Supersymmetric fermions on a graph of seven sites and twelve bonds

Spinless fermions may not occupy both ends of a bond, and the bonds are 1–2, 2–3, 2–4, 2–5, 3–6, 3–7, 4–5, 4–6, 4–7, 5–6, 5–7, 6–7. Pᵢ projects on the states with all neighbours of i empty, and H = Σᵢ λᵢ²Pᵢ + Σ λᵢλⱼ(Pᵢc†ᵢcⱼPⱼ + h.c.), the second sum over bonds. Find the lowest eigenvalue E₀, and the particle numbers N at which it occurs, for
  (a) λ = (1, 1, 1, 1, 1, 1, 1)
  (b) λ = (1, 3, 1, 1, 1, 3, 3)
  (c) λ = (3, 1, 1, 1, 1, 1, 1)
  (d) λ = (2, 1, 1, 2, 2, 1, 1)

(a) Q = Σ λᵢcᵢPᵢ has Q² = 0 and QQ† + Q†Q = H. So H ≥ 0, and Q pairs every state of positive energy with one of the other parity. Counting configurations by N gives Witten's index 1 − 7 + 9 − 2 = 1, so E₀ = 0. With kets listing the occupied sites, created in ascending order, Q|i⟩ = λᵢ|∅⟩ and
  Q|13⟩ = −|1⟩ + |3⟩; Q|14⟩ = −|1⟩ + |4⟩; Q|15⟩ = −|1⟩ + |5⟩; Q|16⟩ = −|1⟩ + |6⟩; Q|17⟩ = −|1⟩ + |7⟩; Q|26⟩ = −|2⟩ + |6⟩; Q|27⟩ = −|2⟩ + |7⟩; Q|34⟩ = −|3⟩ + |4⟩; Q|35⟩ = −|3⟩ + |5⟩
  Q|134⟩ = |13⟩ − |14⟩ + |34⟩; Q|135⟩ = |13⟩ − |15⟩ + |35⟩
On N = 1 to 3, Q has the ranks 1, 6, 2, whatever the λ, as rescaling each ket by the product of its λᵢ shows. A sector has as many zero-energy states as configurations, minus the ranks of Q into it and out of it. At N = 2 the number of zero-energy states is 9 − 6 − 2 = 1, namely |16⟩ − |17⟩ − |26⟩ + |27⟩. On that state Q gives the coefficients −1 + 1 on |1⟩, 1 − 1 on |2⟩, 1 − 1 on |6⟩, −1 + 1 on |7⟩, and Q† finds no free site. All these sums vanish. So E₀ = 0, and it occurs only at N = 2.

(b) Now
  Q|13⟩ = −|1⟩ + |3⟩; Q|14⟩ = −|1⟩ + |4⟩; Q|15⟩ = −|1⟩ + |5⟩; Q|16⟩ = −3|1⟩ + |6⟩; Q|17⟩ = −3|1⟩ + |7⟩; Q|26⟩ = −3|2⟩ + 3|6⟩; Q|27⟩ = −3|2⟩ + 3|7⟩; Q|34⟩ = −|3⟩ + |4⟩; Q|35⟩ = −|3⟩ + |5⟩
  Q|134⟩ = |13⟩ − |14⟩ + |34⟩; Q|135⟩ = |13⟩ − |15⟩ + |35⟩
On N = 1 to 3, Q has the ranks 1, 6, 2. At N = 2 the number of zero-energy states is 9 − 6 − 2 = 1, namely 3|16⟩ − 3|17⟩ − |26⟩ + |27⟩. On that state Q gives the coefficients −9 + 9 on |1⟩, 3 − 3 on |2⟩, 3 − 3 on |6⟩, −3 + 3 on |7⟩, and Q† finds no free site. All these sums vanish. So E₀ = 0, and it occurs only at N = 2.

(c) Now
  Q|13⟩ = −|1⟩ + 3|3⟩; Q|14⟩ = −|1⟩ + 3|4⟩; Q|15⟩ = −|1⟩ + 3|5⟩; Q|16⟩ = −|1⟩ + 3|6⟩; Q|17⟩ = −|1⟩ + 3|7⟩; Q|26⟩ = −|2⟩ + |6⟩; Q|27⟩ = −|2⟩ + |7⟩; Q|34⟩ = −|3⟩ + |4⟩; Q|35⟩ = −|3⟩ + |5⟩
  Q|134⟩ = |13⟩ − |14⟩ + 3|34⟩; Q|135⟩ = |13⟩ − |15⟩ + 3|35⟩
On N = 1 to 3, Q has the ranks 1, 6, 2. At N = 2 the number of zero-energy states is 9 − 6 − 2 = 1, namely |16⟩ − |17⟩ − 3|26⟩ + 3|27⟩. On that state Q gives the coefficients −1 + 1 on |1⟩, 3 − 3 on |2⟩, 3 − 3 on |6⟩, −3 + 3 on |7⟩, and Q† finds no free site. All these sums vanish. So E₀ = 0, and it occurs only at N = 2.

(d) Now
  Q|13⟩ = −|1⟩ + 2|3⟩; Q|14⟩ = −2|1⟩ + 2|4⟩; Q|15⟩ = −2|1⟩ + 2|5⟩; Q|16⟩ = −|1⟩ + 2|6⟩; Q|17⟩ = −|1⟩ + 2|7⟩; Q|26⟩ = −|2⟩ + |6⟩; Q|27⟩ = −|2⟩ + |7⟩; Q|34⟩ = −2|3⟩ + |4⟩; Q|35⟩ = −2|3⟩ + |5⟩
  Q|134⟩ = 2|13⟩ − |14⟩ + 2|34⟩; Q|135⟩ = 2|13⟩ − |15⟩ + 2|35⟩
On N = 1 to 3, Q has the ranks 1, 6, 2. At N = 2 the number of zero-energy states is 9 − 6 − 2 = 1, namely |16⟩ − |17⟩ − 2|26⟩ + 2|27⟩. On that state Q gives the coefficients −1 + 1 on |1⟩, 2 − 2 on |2⟩, 2 − 2 on |6⟩, −2 + 2 on |7⟩, and Q† finds no free site. All these sums vanish. So E₀ = 0, and it occurs only at N = 2.